The one-dimensional soft-Coulomb model of [H–Li–H–H]³⁺

Three electrons on a continuous line repel by w(r) = 1/√(r² + 0.25), in atomic units. Fixed nuclei of charges 1, 3, 1 and 1 at x = −3.25, −1.25, 0.25 and 3.25 attract each with v(x) = −1/√((x + 3.25)² + 0.25) − 3/√((x + 1.25)² + 0.25) − 1/√((x − 0.25)² + 0.25) − 1/√((x − 3.25)² + 0.25). E is the lowest quartet, and E′ the second quartet. Nuclear repulsion is not included.

Bounds, including those on v, orbital energies and Onsager's cost, are rounded outwards (lower ones down, upper ones up). Gaps and the percentage recovered come from the printed numbers.

Cutting the line at ±9 with Neumann conditions can only lower E, and v ≥ −0.750 outside. With one, two or three electrons out there, their repulsion dropped and the rest bounded as below, the energy is at least −8.823 − 0.750 = −9.573, −5.711 − 2 × 0.750 = −7.211 or −3 × 0.750 = −2.250. So a lower bound for |x| < 9 holds on the whole line, up to −9.573.

At the nuclei, v(−3.25) = −2 − 3/√4.25 − 1/√12.5 − 1/√42.5 = −3.891, v(−1.25) = −1/√4.25 − 6 − 1/√2.5 − 1/√20.5 = −7.338, v(0.25) = −1/√12.5 − 3/√2.5 − 2 − 1/√9.25 = −4.509 and v(3.25) = −1/√42.5 − 3/√20.5 − 1/√9.25 − 2 = −3.145. Inside the cuts, orbitals 1 to 8 have energies of at least −5.711, −3.859, −3.149, −2.485, −2.232, −1.636, −1.247, −0.988. Dropping w gives E ≥ −5.711 − 3.859 − 3.149 = −12.719.

Onsager: w is positive definite, so the three electrons with countercharges 0.5, 1, 0.7 and 0.3 at −3.25, −1.25, 0.25 and 3.25 have energy ≥ 0, self-terms included. In place of their repulsion, v becomes −0.5/√((x + 3.25)² + 0.25) − 2/√((x + 1.25)² + 0.25) − 0.3/√((x − 0.25)² + 0.25) − 0.7/√((x − 3.25)² + 0.25), at a cost of ½(3 + 0.5² + 1² + 0.7² + 0.3²)w(0) + 0.7w(1.5) + 0.5w(2) + 0.21w(3) + 0.35w(3.5) + 0.3w(4.5) + 0.15w(6.5) ≤ 5.773. The new levels inside the cuts give E ≥ −3.311 − 1.909 − 1.494 − 5.773 = −12.487, recovering 13% of w's effect (about 1.76).

A preliminary trial state gives E ≤ −10.95. Bazley's inequality w ≥ P[P(w + c)⁻¹P]⁻¹P − c holds for any projection P and shift c > 0. If P keeps the orbital products with energy under the cutoff −10.95 + 3c, all others stay at or above −10.95, and a finite matrix gives the bound. Projected singly, the pairs in the orbitals (1,2,3), even or odd under exchange, would trade means for harmonic means:
pair | number | ⟨w⟩ | 1/⟨1/(w + 0.15)⟩ − 0.15
(1,2) odd | 1 | 0.951 − 0.167 ≈ 0.784 | 0.691
(1,3) odd | 1 | 0.685 − 0.054 ≈ 0.631 | 0.559
(2,3) odd | 1 | 0.752 − 0.266 ≈ 0.486 | 0.400
First order is about −12.719 + 0.784 + 0.631 + 0.486 ≈ −10.818. The cutoff −10.5 keeps eight quartets and gives −11.045. The best trial state's main configurations in the first eight orbitals have these uncertified weights.
orbitals | energy | in that matrix's lowest state | in the best trial state
(1,2,3) | −5.711 − 3.859 − 3.149 = −12.719 | 0.9155 | 0.8870
(1,3,4) | −5.711 − 3.149 − 2.485 = −11.345 | 0.0323 | 0.0442
(1,2,5) | −5.711 − 3.859 − 2.232 = −11.802 | 0.0276 | 0.0348
(1,3,5) | −5.711 − 3.149 − 2.232 = −11.092 | 0.0107 | 0.0132
(1,2,6) | −5.711 − 3.859 − 1.636 = −11.206 | 0.0080 | 0.0103
(1,2,4) | −5.711 − 3.859 − 2.485 = −12.055 | 0.0054 | 0.0076
(1,2,8) | −5.711 − 3.859 − 0.988 = −10.558 | 0.0004 | 0.0006
all others | – | 0.0001 | 0.0023

Rayleigh–Ritz with walls at ±9 gives upper bounds, and gaps are relative to w's effect, 1.76.
c | cutoff | Neumann states | lower | upper | gap | time
0.15 | −10.5 | 8 | −11.045 | −10.948 | 5.5% | 70 ms
0.5 | −9.45 | 22 | −10.991 | −10.951 | 2.3% | 80 ms
1 | −7.95 | 53 | −10.970 | −10.952 | 1.0% | 0.099 s
2 | −4.95 | 215 | −10.9598 | −10.9554 | 0.25% | 0.14 s
3 | −1.95 | 557 | −10.9579 | −10.9562 | 0.097% | 0.45 s
So −10.9579 ≤ E ≤ −10.9562. The trial state has ⟨Σw⟩ ≈ 1.62 and largest natural occupations 1.000, 0.998, 0.998, 0.002, with 0.86, 1.16, 0.90 and 0.08 electrons nearest to x = −3.25, −1.25, 0.25 and 3.25.

The same method encloses the other state.
state | bound without w (inside the cuts) | main orbitals and weight | lower | upper | minus E
second quartet | −12.055 | (1,2,4), 70% | −10.6743 | −10.6728 | [0.2819, 0.2851]

Moving the four nuclei gives:
spacings | nuclear repulsion | that plus E | E′ − E
1, 0.5, 2 | 9.5030 | [−3.7452, −3.7420] | [0.7565, 0.7637]
1.5, 1, 2.5 | 6.4126 | [−5.5127, −5.5104] | [0.3340, 0.3388]
2, 1.5, 3 | 4.780203 | [−6.1777, −6.1759] | [0.2819, 0.2851]
2.5, 2, 3.5 | 3.8036 | [−6.4394, −6.4367] | [0.3271, 0.3326]
3.5, 3, 4.5 | 2.6991 | [−6.51342, −6.51243] | [0.28394, 0.28682]
The total falls at each step outwards.